The number of promoted electrons in phosphine oxide from energy bounds alone

Phosphine oxide, H₃PO, has P–O in that order along the threefold axis z, and one H in the yz plane. It has P–H = 1.43 Å, P–O = 1.49 Å and ∠HPO = 118°. Ĥ is the Coulomb Hamiltonian of 12 electrons (14 more are frozen) in 9 orbitals: 6a₁² 2e⁴ 7a₁² 3e⁴ of Hartree–Fock (RHF) in cc-pVDZ, and the lowest 3 of the 4 virtual combinations closest to the STO-3G space. Its rounded integrals define a finite-basis problem, not the continuum one. Energies are in mEh, with totals counted from E(RHF) = −417.321 Eh. The Fock levels are 6a₁ −861 (52% on P), 2e −600 (44% on P), 7a₁ −554 (74% on O), 3e −434 (76% on O), 8a₁ 381 (48% on H) and 4e 419 (56% on P). Percentages are uncertified weights of orbitals on sets of like atoms and, below, of vectors in excitations i → a of the RHF determinant (only the largest are listed).

ψ is the lowest of 1292 ¹A′ states (in Cs), and A is the number of promoted electrons, the total occupation of the orbitals that RHF leaves empty. Operators are projected on these states. Enclose ⟨A⟩ in ψ from the concavity of the lowest energy of Ĥ + λA, using a sharp floor under the second level and these trial states, found anew at each λ in fixed orbitals: configuration interaction truncated by excitation rank. Bounds are rounded outwards. Widths are taken from the printed bounds; other table entries, intermediate steps and diagnostics use unrounded values.

As exceptions, the worked example's bounds on ⟨A⟩, its δ, each λ* and ratios quoted in the text come from the printed numbers. The Ritz bound U is rounded up, and Temple's L down.

The RHF value is 0. A's spectrum lies between A₋ = 0 and A₊ = 6. With ψ as a trial state, the lowest ¹A′ level of Ĥ + λA obeys E₀(λ) ≤ E₀(0) + λ⟨A⟩. So ⟨A⟩ is enclosed by a Ritz bound U ≥ E₀(0) and Temple's L = E − σ²/(β − E) ≤ E₀(±λ), where E and σ are a trial state's mean energy and spread. β is the second level (at λ = 0, 80% 3e → 8a₁) rounded down, and is proved by an untimed Cholesky factorization after lifting the lowest state. λ is in mEh.

CISDT (394 functions) has U = −48.53. At λ = 200, L = −37.897 − 38.657²/(660 + 37.897) ≈ −40.04, so ⟨A⟩ ≥ (−40.04 + 48.53)/200 ≈ 0.04. At λ = −100, L = −56.575 − 57.526²/(329 + 56.575) ≈ −65.16, so ⟨A⟩ ≤ (−48.53 + 65.16)/100 ≈ 0.17.
λ | E | σ | β | L | ⟨A⟩
−500 | −208.31 | 164 | −262 | none | –
−200 | −67.97 | 69.1 | 211 | −85.06 | ≤ 0.19
−100 | −56.57 | 57.5 | 329 | −65.16 | ≤ 0.17
−50 | −52.24 | 53.1 | 386 | −58.69 | ≤ 0.21
−20 | −49.95 | 50.8 | 420 | −55.45 | ≤ 0.35
0 | −48.54 | 49.4 | 442 | −53.52 | –
50 | −45.34 | 46.2 | 498 | −49.27 | ≥ −0.02
100 | −42.55 | 43.3 | 552 | −45.71 | ≥ 0.02
200 | −37.90 | 38.7 | 660 | −40.04 | ≥ 0.04
500 | −28.60 | 29.3 | 976 | −29.46 | ≥ 0.03
1000 | −20.35 | 21.0 | 1490 | −20.64 | ≥ 0.02

Summed over excited states, the uncertified curvature −E₀″(0) is χ = 2×0.0911²/884 (48% 6a₁ → 8a₁) + 2×0.102²/1078 (21% 2e 3e → 8a₁ 4e) + 2×0.149²/1252 (25% 3e² → 4e²) + 2×0.131²/1282 (18% 2e² → 4e²) + … ≈ 0.000222. If the uncertainty δ = U − L(0) = 4.99 and χ stayed constant, ±λ would give a width of 2δ/λ + χλ, which is least, 0.094, at λ* = √(9.98/0.000222) ≈ 210. Of the actual 0.13, rounding aside, about 65% comes from the errors of L, 24% from curvature and the rest from the error of U. Upper bounds E cannot replace L: doing so at λ = ±20 would claim [0.0667, 0.0707], and miss the true 0.0725.

For each trial space, trying round λ in a range set by λ*, the excitation gap and A's spread, and with the width in units of 0.0725, the distance from RHF's 0 to the uncertified true 0.0725:
trial | dimension | ms each | δ | λ* | best λ tried | lower | upper | width
RHF | 1 | <0.1 | 160 | 1200 | 2000, −200 | A₋ | 1.7 | 23
CISD | 102 | 0.6 | 12 | 330 | 500, −100 | 0.03 | 0.28 | 3.4
CISDT | 394 | 5 | 5.0 | 210 | 200, −100 | 0.04 | 0.17 | 1.8
CISDTQ | 879 | 45 | 0.17 | 39 | ±50 | 0.064 | 0.084 | 0.28
CISDTQ5 | 1197 | 120 | 0.027 | 16 | ±20 | 0.0691 | 0.0763 | 0.099

From CISDT to CISDTQ5, δ shrinks 190-fold and the width 18-fold. Every other configuration has A ≥ 1, so the RHF determinant has a weight of at least 0.9237 in ψ. The largest changes of occupation from RHF are 6a₁ −0.010, 2e −0.029, 3e −0.027, 8a₁ +0.026 and 4e +0.046 (uncertified).

Varying P–O, with new orbitals, CISDTQ5 gives:
P–O | RHF value | β − U | δ | λ | lower | upper
1.30 Å | 0 | 564 | 0.021 | ±20 | 0.0648 | 0.0710
1.49 Å | 0 | 491 | 0.027 | ±20 | 0.0691 | 0.0763
1.70 Å | 0 | 343 | 0.040 | ±20 | 0.0783 | 0.0878
2.00 Å | 0 | 164 | 0.12 | ±20 | 0.110 | 0.134
2.40 Å | 0 | 52 | 0.54 | ±20 | 0.13 | 0.25